A Coulomb centre in an anisotropic trap

A particle in three dimensions has H = p₁² + (1/4)p₂² + 4p₃² − 2/r + y² + 4z², with ħ = 1 and momenta p₁, p₂, p₃ along x, y, z. Enclose its lowest energy E₀.

Bounds are rounded outwards (lower ones down, upper ones up). Gaps and percentages come from the rounded numbers as printed.

Split the coefficient of pᵢ² as sᵢ² + tᵢ². Expanding Σ‖(sᵢ∂ᵢ + κxᵢ/r)ψ‖² ≥ 0 gives Σsᵢ²pᵢ² ≥ (κ/r)Σsᵢ(1 − xᵢ²/r²) − κ², and the last sum is at least that of the two smallest sᵢ, so κ can be set to cancel the Coulomb term. The rest of each kinetic term goes to the trap, as t²p² + w²x² ≥ tw.

All of the kinetic energy: s = (1, 1/2, 2) needs κ = 2/(1/2 + 1) = 4/3, so E₀ ≥ −16/9 > −1.78.

One share for all axes: s = (4/5, 2/5, 8/5) leaves t = (3/5, 3/10, 6/5), and needs κ = 2/(2/5 + 4/5) = 5/3, so E₀ ≥ −25/9 + 3/10 + 12/5 = −7/90 > −0.08.

A share for each axis: s = (1, 6/13, 6/5) leaves t = (0, 5/26, 8/5), and needs κ = 2/(6/13 + 1) = 26/19, so E₀ ≥ −676/361 + 5/26 + 16/5 = 71321/46930 > 1.51.

A radial state sees the averages over the axes, (7/4)(−∇² + V) with V = 20r²/21 − 8/(7r); call the bracket's lowest level ε. The state ψ = e^(−a²r²/2) has ⟨rⁿ⁺²⟩/⟨rⁿ⟩ = (n + 3)/(2a²) and ⟨r⟩ = 2/(√π·a), and kinetic energy 3a²/2. So ⟨−∇² + V⟩ = 3a²/2 + 10/(7a²) − 16a/(7√π), which has a minimum near a = 1.12, and a = 7/6 gives ε ≤ 49/24 + 360/343 − 8/(3√π) < 1.59. Hence, from the unrounded value, E₀ ≤ (7/4)ε ≤ 25447/4704 − 14/(3√π) < 2.78.

So 1.51 ≤ E₀ ≤ 2.78, a gap of 37% of the kinetic energy (3.40). Numerically (uncertified) E₀ ≈ 2.235. On the same scale the lower bounds −1.78, −0.08 and 1.51 miss it by 118%, 68% and 21%, and the upper by 16%.